Order of two Bloch levels at Z in a tetragonal lattice with space group P4/nbm

A particle in the infinite continuum has H = −∇² + V, with

V = 0.2 C₁ − 0.1 C₂ + 0.1 C₃
C₁ = cos z
C₂ = sin x sin y
C₃ = sin 2x cos y sin z − cos x sin 2y sin z

The coordinates are the phases bᵢ·r of the cell's reciprocal basis, so ∇² = ∂x² + ∂y² + 0.25∂z², with energies in units of ħ²b₁²/2m. Reciprocal vectors G = (h, j, l) have integer entries, and |G|² = h² + j² + 0.25l².

At Bloch vector k = (0, 0, 1/2), sector A is even under (x, y, z) → (−x, y + π, z), (y + π, x + π, z) and (−y, x + π, −z). Sector B is even under (−x, y + π, z) and (−y, −x, z), and odd under (x + π, y + π, −z). Bound their lowest levels, E_A and E_B, and Δ = E_B − E_A.

Bounds are rounded outwards (lower ones down, upper ones up). Percentages and bounds on Δ come from the printed numbers.

Term by term V ≥ −(0.2×1 + 0.1×1 + 0.1×2) = −0.5, and subdividing the cell proves V ≥ v = −0.301.

Sector A has symmetrized waves of kinetic energy 0.0625, 0.5625, 1.5625, …, of which eight are needed.

function | kinetic energy t | mean square
f₁ = cos(z/2) | 0.0625 | 1/2
f₂ = cos(3z/2) | 0.5625 | 1/2
f₃ = cos(5z/2) | 1.5625 | 1/2
f₄ = sin x sin y cos(z/2) | 2.0625 | 1/8
f₅ = sin x sin y cos(3z/2) | 2.5625 | 1/8
f₆ = sin 2x cos y sin(z/2) − cos x sin 2y sin(z/2) | 5.0625 | 1/4
f₇ = sin 2x cos y sin(3z/2) − cos x sin 2y sin(3z/2) | 5.5625 | 1/4
f₈ = sin 2x cos y sin(5z/2) − cos x sin 2y sin(5z/2) | 6.5625 | 1/4

C₁f₁ = (1/2) f₁ + (1/2) f₂
C₂f₁ = f₄
C₃f₁ = (1/2) f₆ + (1/2) f₇
Vf₁ = 0.1 f₁ + 0.1 f₂ − 0.1 f₄ + 0.05 f₆ + 0.05 f₇
C₁f₂ = (1/2) f₁ + (1/2) f₃
C₂f₂ = f₅
C₃f₂ = −(1/2) f₆ + (1/2) f₈
Vf₂ = 0.1 f₁ + 0.1 f₃ − 0.1 f₅ − 0.05 f₆ + 0.05 f₈

So f₁ has energy θ = 0.0625 + 0.1 = 0.1625, and squared couplings (after normalization) w₂ = 0.1² = 0.01, w₄ = 0.1²/4 = 0.0025, w₆ = 0.05²/2 = 0.00125 and w₇ = 0.05²/2 = 0.00125. Orthogonal to f₁ and f₂, H ≥ t + v ≥ 1.5625 − 0.301 = 1.2615. So E = 0.1362 is a lower bound if the Schur complement of H − E on f₁ and f₂ is nonnegative. Each other function lowers that by at most the product of its couplings over t + v − E, which leaves 1/2 × [[a, b], [b, c]], with
a = 0.0263 − 0.0025/1.6253 − 0.00125/4.6253 − 0.00125/5.1253 ≥ 0.02424
c = 0.4263 − 0.01/1.1253 − 0.0025/2.1253 − 0.00125/4.6253 − 0.00125/6.1253 ≥ 0.41576
|b| = |0.1 + 0.00125/4.6253| ≤ 0.10028
As a > 0 and ac ≥ b², E_A ≥ 0.1362. From above, f₁ + u f₂ has energy (0.1625 + 0.2 u + 0.5625 u²)/(1 + u²), and u = −0.24 gives E_A ≤ 0.1389.

Sector B starts at t = 0.0625, 0.5625, 1.5625, …, of which eight are needed.

function | t | mean square
g₁ = sin(z/2) | 0.0625 | 1/2
g₂ = sin(3z/2) | 0.5625 | 1/2
g₃ = sin(5z/2) | 1.5625 | 1/2
g₄ = sin x sin y sin(z/2) | 2.0625 | 1/8
g₅ = sin x sin y sin(3z/2) | 2.5625 | 1/8
g₆ = sin 2x cos y cos(z/2) − cos x sin 2y cos(z/2) | 5.0625 | 1/4
g₇ = sin 2x cos y cos(3z/2) − cos x sin 2y cos(3z/2) | 5.5625 | 1/4
g₈ = sin 2x cos y cos(5z/2) − cos x sin 2y cos(5z/2) | 6.5625 | 1/4

C₁g₁ = −(1/2) g₁ + (1/2) g₂
C₂g₁ = g₄
C₃g₁ = (1/2) g₆ − (1/2) g₇
Vg₁ = −0.1 g₁ + 0.1 g₂ − 0.1 g₄ + 0.05 g₆ − 0.05 g₇
C₁g₂ = (1/2) g₁ + (1/2) g₃
C₂g₂ = g₅
C₃g₂ = (1/2) g₆ − (1/2) g₈
Vg₂ = 0.1 g₁ + 0.1 g₃ − 0.1 g₅ + 0.05 g₆ − 0.05 g₈

Here θ = 0.0625 − 0.1 = −0.0375, and w₂ = 0.1² = 0.01, w₄ = 0.1²/4 = 0.0025, w₆ = 0.05²/2 = 0.00125 and w₇ = 0.05²/2 = 0.00125. Keeping g₁ and g₂, with E = −0.0558 below 1.5625 − 0.301:
a = 0.0183 − 0.0025/1.8173 − 0.00125/4.8173 − 0.00125/5.3173 ≥ 0.01642
c = 0.6183 − 0.01/1.3173 − 0.0025/2.3173 − 0.00125/4.8173 − 0.00125/6.3173 ≥ 0.60917
|b| = |0.1 − 0.00125/4.8173| ≤ 0.09975
As a > 0 and ac ≥ b², E_B ≥ −0.0558. From above, g₁ + u g₂ has energy (−0.0375 + 0.2 u + 0.5625 u²)/(1 + u²), and u = −0.16 gives E_B ≤ −0.0537.

So far −0.1947 ≤ Δ ≤ −0.1899, which already puts B lower. Now let P project on a sector's n functions of least kinetic energy, listed above or not. Ritz's upper bound ignores the rest. Schur's lower bound keeps the couplings to them, but lowers V to −0.301 among them. Aronszajn's lowers W = V + 0.301 ≥ 0 to WP(PWP)⁻¹PW, and also bounds the second level, which Temple's inequality needs.

sector | n | Ritz (upper) | Schur | Aronszajn | Temple | (upper − best lower)/splitting | time
A | 1 | 0.163 | 0.098 | 0.105 | 0.078 | 30% | 7 ms
A | 3 | 0.1386 | 0.1363 | 0.1363 | 0.1258 | 1.2% | 5 ms
A | 7 | 0.13727 | 0.13665 | 0.13665 | 0.13052 | 0.32% | 4 ms
A | 17 | 0.13669584 | 0.13669561 | 0.13669561 | 0.13669068 | 0.00012% | 6 ms
B | 1 | −0.037 | −0.070 | −0.066 | −0.078 | 15% | 5 ms
B | 3 | −0.0538 | −0.0557 | −0.0557 | −0.0613 | 0.99% | 6 ms
B | 7 | −0.05513 | −0.05554 | −0.05554 | −0.05840 | 0.21% | 5 ms
B | 17 | −0.05551477 | −0.05551492 | −0.05551492 | −0.05551712 | 7.8×10⁻⁵% | 7 ms

Hence −0.19221076 ≤ Δ ≤ −0.19221038, and B is lower. Among all the levels at this k (uncertified), E_A is band 2 and E_B is band 1.

First-order perturbation theory gives Δ = −0.2. Second order gives 0.1625 − 0.01/0.5 − 0.0025/2 − 0.00125/5 − 0.00125/5.5 ≈ 0.1408 for A, which is provably too high, by about 2.1% of |Δ|. For B it gives −0.0375 − 0.01/0.5 − 0.0025/2 − 0.00125/5 − 0.00125/5.5 ≈ −0.0592, which is provably too low, by about 1.9% of |Δ|.

Against E_B ≈ −0.0555149 (from a more precise calculation), at n = 7 the Ritz value, −0.0551375, is 0.0003774 too high and the Schur bound, −0.0555341, is 0.0000192 too low. The omitted part of the state has mean kinetic energy 5.4 and mean potential −0.04 (uncertified), where the bound assumes −0.301. Giving every omitted function the least of their kinetic energies, 4.0625, makes the Schur bound −0.0556686, which multiplies its error by 8.0. Using the floor −0.5 instead makes the Schur bound −0.0555502, which multiplies its error by 1.8.